Is there a gap in a chain of 3 species with biased exchange?

Each site of an infinite chain has the states |0⟩, |1⟩, |2⟩, and H = Σhᵢ, where hᵢ acts on 2 consecutive sites as P₁ + P₂ + P₃ + (1/2)P₄, with orthogonal projectors on
P₁: 3|01⟩ − |10⟩
P₂: |02⟩ − 4|20⟩
P₃: |12⟩ − 2|21⟩
P₄: |11⟩
Bound Δ, the infimum of the positive spectrum over all finite defects and domain walls between zero-energy states.

All bounds are rounded outwards (lower ones down, upper ones up). The percentage after “at least” comes from the printed bounds, and is rounded down.

The moves conserve the counts N(1) and N(2). Up to period 3, the repeating patterns on which no term acts are 0 and 2.

Upper bounds. H maps a finite defect in such patterns only to other shapes and positions of it, and any positive level among these is at least Δ (z is the Bloch phase per step, tried at ±1). A search of hundreds of defects for low levels gave these examples:
- …000 2 000… only hops, in steps of 1. On it 17H = 17 − 4z − 4z⁻¹. At z = 1 this is 9/17.
- …000 1 000… only hops, in steps of 1. On it 10H = 10 − 3z − 3z⁻¹. At z = 1 this is 2/5.
- …222 1 222… only hops, in steps of 1. On it 5H = 5 − 2z − 2z⁻¹. At z = 1 this is 1/5.

On 3 sites, h₁+h₂ splits the strings on which it acts into connected classes:
001 010 100: [[9,−3,0], [−3,10,−3], [0,−3,1]]/10, eigenvalues 0, 7/10, 13/10
002 020 200 (and 1 more with this spectrum): [[1,−4,0], [−4,17,−4], [0,−4,16]]/17, eigenvalues 0, 13/17, 21/17
011 101 110: [[14,−3,0], [−3,10,−3], [0,−3,6]]/10, characteristic polynomial (x − 1)(50x² − 100x + 33), eigenvalues (10 − √34)/10, 1, (10 + √34)/10
012 021 102 120 201 210: [[187,−68,−51,0,0,0], [−68,146,0,0,−40,0], [−51,0,27,−40,0,0], [0,0,−40,194,0,−68], [0,−40,0,0,313,−51], [0,0,0,−68,−51,153]]/170, characteristic polynomial x(x − 2)(425x² − 850x + 351)², eigenvalues 0, (85 − √1258)/85 (×2), (85 + √1258)/85 (×2), 2
111: 1
112 121 211: [[7,−4,0], [−4,10,−4], [0,−4,13]]/10, characteristic polynomial (x − 1)(100x² − 200x + 59), eigenvalues (10 − √41)/10, 1, (10 + √41)/10
122 212 221: [[1,−2,0], [−2,5,−2], [0,−2,4]]/5, eigenvalues 0, 3/5, 7/5

Lower bounds. Let εₘ be the least nonzero level of m consecutive terms with open ends. Terms more than 1 apart commute, so their products are ≥ 0, and ‖h‖ ≤ 1. Squaring the block and adding its translates, as Knabe did, then gives Δ ≥ (mεₘ − 1)/(m − 1). Gosset and Mozgunov's weights j(m + 1 − j) on the terms give (28/27)(ε₆ − 3/28) at m = 6. A semidefinite program also finds a γ for which H² − γH splits into positive m-term pieces and positive distant products, so Δ ≥ γ.
m | largest matrix | εₘ ≥ | in the class of | Knabe | Gosset–Mozgunov | unknowns in the program | γ | seconds
2 | 6 | 0.3596 | 112 | none | none | 4 | 0.199999 | 0.02
3 | 12 | 0.3014 | 1122 | none | 0.00194 | – | not run | <0.01
4 | 30 | 0.2711 | 11222 | 0.0281 | 0.0846 | – | not run | 0.01
5 | 90 | 0.2532 | 112222 | 0.0665 | 0.120 | – | not run | 0.03
6 | 210 | 0.2415 | 1122222 | 0.0898 | 0.139 | – | not run | 0.1

A short certificate, checked exactly, is M = {h₁,h₂} + ΣᵢΣ_P aᵢ(P) g(P) Pᵢ ≥ 0, where h = Σg(P) P:
projector | g | a₁, a₂ | g − Σa
P₁ | 1 | 1/2, 3/10 | 1/5
P₂ | 1 | 1/3, 7/15 | 1/5
P₃ | 1 | 2/5, 2/5 | 1/5
P₄ | 1/2 | 1/2, −1/5 | 1/5
The anticommutators have total weight 1 at distance 1, as in H², and farther terms commute and have products ≥ 0. So the translates of M add up to at most H² − (1/5)H, and Δ ≥ 1/5. On each class of connected states on which a term acts, M is
001 010 100: [[27,−36,9], [−36,66,−18], [9,−18,5]]/100, characteristic polynomial x(5000x² − 4900x + 273), eigenvalues 0, 0.0593, 0.921
002 020 200 (and 1 more with this spectrum): [[119,−536,240], [−536,2469,−1300], [240,−1300,1360]]/4335, eigenvalues 0, 0.120, 0.791
011 101 110: [[125,−57,9], [−57,50,−27], [9,−27,38]]/100, eigenvalues 0.0615, 0.475, 1.59
012 021 102 120 201 210: [[4539,−2772,−1161,360,480,0], [−2772,2212,612,0,−2440,360], [−1161,612,455,−920,0,480], [360,0,−920,4568,612,−2940], [480,−2440,0,612,11617,−3123], [0,360,480,−2940,−3123,2601]]/5100, eigenvalues 0, 0.00491, 0.0148, 1.20, 1.22, …
111: 13/20
112 121 211: [[53,−44,16], [−44,72,−68], [16,−68,102]]/100, characteristic polynomial 1000x³ − 2270x² + 975x − 24, eigenvalues 0.0262, 0.537, 1.71
122 212 221: [[2,−6,4], [−6,18,−12], [4,−12,8]]/25, eigenvalues 0 (×2), 28/25

The certificate meets the last defect's level, so Δ = 1/5 exactly. The level ε₆ exceeds Δ by at least 20%.